Electrons at fillings 1/5, 2/5 and 3/5 of graphene's N = 3 Landau level, with Yukawa repulsion

Spin-polarized electrons on the infinite plane are confined to graphene's N = 3 Landau level, with ν particles per flux quantum. Lengths are in magnetic lengths ℓ, and energies in e²/ℓ. The pair potential is v(r) = exp(−r)/r, with transform v̂(k) = 2π/√(k² + 1). The level's form factor is F = 1 − (5/4)x + (1/4)x² − (1/96)x³, with x = k². We bound ε, the least interaction energy per particle less the uniform mean field, in this projected model.

Bounds are rounded outwards: lower ones and their terms down, and upper ones (the trial states' energies) up. Gaps and percentages come from the printed numbers.

The guiding centres Rⱼ have a structure factor s = ⟨|Σⱼ exp(ik·Rⱼ)|²⟩/N ≥ 0, averaged over angles and without the mean density's peak. Write x = k² and [f] = ∫s f exp(−x/2) dx. A particle has on average aₘ = 2ν − 2(−1)ᵐ + [Lₘ] ≥ 0 partners of relative angular momentum m, with Laguerre's Lₘ(x). The statistics make aₘ = 0 for even m. Pairs of holes can't be negative in number either, so aₘ ≥ 8 − 4/ν for odd m. With U = (1 − (5/4)x + (1/4)x² − (1/96)x³)² v̂/(4π), ε = ε₀ + [U]/2, where ε₀ = −½∫U exp(−x/2) dx = −0.13246, rounded down. Since s ≥ 0, any W ≤ U has [W] ≤ [U]. A certificate is a W whose moment the constraints bound from below. Interval arithmetic proves each inequality for all x > 0.

Those are the pair constraints. For three-fermion operators O, ⟨O†O + OO†⟩ ≥ 0 gives matrix conditions on the same unknowns. T2 is for a pair with odd m and a hole with angular momentum j about it, up to some m + j. Its diagonal is aₘ/4 + [ψ] ≥ 1, where ψ = 2(i!/(i + l)!) xˡ Lᵢ⁽ˡ⁾(x)² exp(−x/2), i = min(m, j) and l = |m − j|. T1 is for three particles, up to some total angular momentum, and starts with 3a₁ + a₃ ≥ 16 − 16/(3ν).

ν = 1/5. Use T2 for m = 5 and j = 3, with ψ = (1/10)x²(10 − 10x + (5/2)x² − (1/6)x³)² exp(−x/2).
W = 0.0653L₀ + 0.0262L₂ + 0.0181L₃ + 0.0346L₄ + 0.03395L₅ + 0.0185L₆ + 0.0037L₇ + 0.0042ψ = 0.20035 − 0.55175x + 0.9828x²/2 − 0.9955x³/6 + 0.61135x⁴/24 − 0.22265x⁵/120 + 0.0444x⁶/720 − 0.0037x⁷/5040 + 0.0042ψ ≤ U

x | 0.5 | 1.1 | 2 | 4.3 | 7.1 | 10 | 15
U | 0.07768 | 0.00257 | 0.09823 | 0.07324 | 0.1754 | 1.433 | 1.398
W | 0.03069 | 0.00255 | 0.08826 | 0.07320 | 0.1754 | 1.432 | 1.144

So [W] = 0.1819 − 0.4007ν + 0.0181a₃ + 0.0329a₅ + 0.0037a₇ + 0.0042(a₅/4 + [ψ] − 1), and ε ≥ −0.13246 + 0.05088 = −0.08158.

ν = 2/5. Use T2 for m = 1 and j = 1, with ψ = 2(1 − x)² exp(−x/2). The optimum with pair constraints alone violates it, with a₁/4 + [ψ] = 0.783.
W = 0.03482L₀ + 0.009325L₁ + 0.01478L₂ + 0.02119L₄ + 0.02381L₅ + 0.01299L₆ + 0.00166L₇ + 0.0373ψ = 0.118575 − 0.332255x + 0.60973x²/2 − 0.64076x³/6 + 0.39319x⁴/24 − 0.13661x⁵/120 + 0.02461x⁶/720 − 0.00166x⁷/5040 + 0.0373ψ ≤ U

x | 0.5 | 1.1 | 2 | 5.3 | 7 | 12.3
U | 0.07768 | 0.00257 | 0.09823 | 0.00468 | 0.1519 | 2.264
W | 0.03083 | 0.00248 | 0.07446 | 0.00466 | 0.1342 | 2.264

So [W] = 0.13527 − 0.23715ν + 0.02381a₅ + 0.00166a₇ + 0.0373(a₁/4 + [ψ] − 1), and ε ≥ −0.13246 + 0.02020 = −0.11226.

ν = 3/5. Use T2 for m = 1 and j = 1, with ψ = 2(1 − x)² exp(−x/2). The optimum with pair constraints alone violates it, with a₁/4 + [ψ] = 0.855.
W = 0.03482L₀ + 0.009325L₁ + 0.01478L₂ + 0.02119L₄ + 0.02381L₅ + 0.01299L₆ + 0.00166L₇ + 0.0373ψ = 0.118575 − 0.332255x + 0.60973x²/2 − 0.64076x³/6 + 0.39319x⁴/24 − 0.13661x⁵/120 + 0.02461x⁶/720 − 0.00166x⁷/5040 + 0.0373ψ ≤ U

x | 0.5 | 1.1 | 2 | 5.3 | 7 | 12.3
U | 0.07768 | 0.00257 | 0.09823 | 0.00468 | 0.1519 | 2.264
W | 0.03083 | 0.00248 | 0.07446 | 0.00466 | 0.1342 | 2.264

So [W] = 0.02694 + 0.02381(a₅ − 4/3) + 0.00166(a₇ − 4/3) + 0.0373(a₁/4 + [ψ] − 1), and ε ≥ −0.13246 + 0.01347 = −0.11899.

Upper bounds come from Hartree–Fock states. Uniform occupation gives νε₀, and each density wave adds its direct energy less its exchange. Laughlin's 1/p state has aₘ = 0 for m < p, so its energy is at most the largest that the constraints then allow. Three crystals that converged poorly are left out.

State | ν = 1/5 | ν = 2/5 | ν = 3/5
uniform occupation | −0.0264 | −0.0529 | −0.0794
stripes | −0.0589 (period 6.3) | −0.0873 (period 6.6) | −0.1023 (period 6.6)
triangular Wigner crystal | −0.0573 | – | –
triangular crystal of 2-particle bubbles | −0.0672 | −0.0755 | −0.0944 (of holes)
triangular crystal of 3-particle bubbles | −0.0480 | −0.0881 | −0.1029 (of holes)
Laughlin fluid | 0.0162 (1/5) | – | –
triangular crystal of 4-particle bubbles | – | −0.0852 | −0.1009 (of holes)
triangular crystal of 5-particle bubbles | – | −0.0770 | −0.0955 (of holes)
domains of Laughlin's 1/3 and 2/3 | – | −0.0146 | −0.0539

Optimized lower bounds follow, first from the pair constraints up to a given m, and last with one group of them left out.

Constraints | ν = 1/5 | ν = 2/5 | ν = 3/5 | Time
s ≥ 0 alone | −0.1325 | −0.1325 | −0.1325 | –
m ≤ 1 | −0.1325 | −0.1325 | −0.1325 | 0.1 s
m ≤ 3 | −0.1325 | −0.1325 | −0.1325 | 0.08 s
m ≤ 5 | −0.1151 | −0.1266 | −0.1285 | 0.04 s
m ≤ 7 | −0.0821 | −0.1152 | −0.1210 | 0.06 s
m ≤ 11 | −0.0803 | −0.1139 | −0.1201 | 0.1 s
m ≤ 15 | −0.0802 | −0.1138 | −0.1200 | 0.1 s
m ≤ 19 | −0.0800 | −0.1138 | −0.1200 | 0.2 s
pairs and T1 to 15 | −0.0800 | −0.1092 | −0.1170 | 0.3 s
pairs and T2 to 4 | −0.0800 | −0.1118 | −0.1187 | 0.2 s
pairs and T2 to 10 | −0.0798 | −0.1056 | −0.1145 | 0.4 s
pairs and T1 to 15 and T2 to 16 | −0.0792 | −0.1029 | −0.1128 | 1.4 s
m ≤ 19 without the statistics' zeros | −0.0804 | −0.1149 | −0.1208 | –
m ≤ 19 without aₘ ≥ 0 | −0.1309 | −0.1313 | −0.1200 | –
m ≤ 19 without hole pairs | – | – | −0.1316 | –

With gaps relative to the best trial state's gain over uniform occupation:
At ν = 1/5, −0.0792 ≤ ε ≤ −0.0672 (29%); T1 and T2 close 6.3% of the gap that pairs leave.
At ν = 2/5, −0.1029 ≤ ε ≤ −0.0881 (42%); T1 and T2 close 42% of the gap that pairs leave.
At ν = 3/5, −0.1128 ≤ ε ≤ −0.1029 (42%); T1 and T2 close 42% of the gap that pairs leave.

The first amplitudes at the relaxations' optima are uncertified, and 0 means under 0.0005.

m | 1 | 3 | 5 | 7
pseudopotential Vₘ | 0.0500 | 0.0504 | 0.0549 | 0.0167
ν = 1/5: aₘ with pair constraints | 0.31 | 0 | 0 | 0
with T1 and T2 | 0.31 | 0 | 0 | 0
in the best trial state | 1.00 | 0.004 | 0.04 | 0.20
ν = 2/5: aₘ with pair constraints | 2.00 | 0.14 | 0 | 2.16
with T1 and T2 | 1.57 | 0.85 | 0.17 | 2.43
in the best trial state | 1.54 | 0.87 | 1.00 | 1.50
ν = 3/5: aₘ with pair constraints | 2.67 | 1.43 | 1.33 | 2.77
with T1 and T2 | 2.38 | 1.90 | 1.44 | 2.96
in the best trial state | 2.36 | 1.91 | 2.00 | 2.33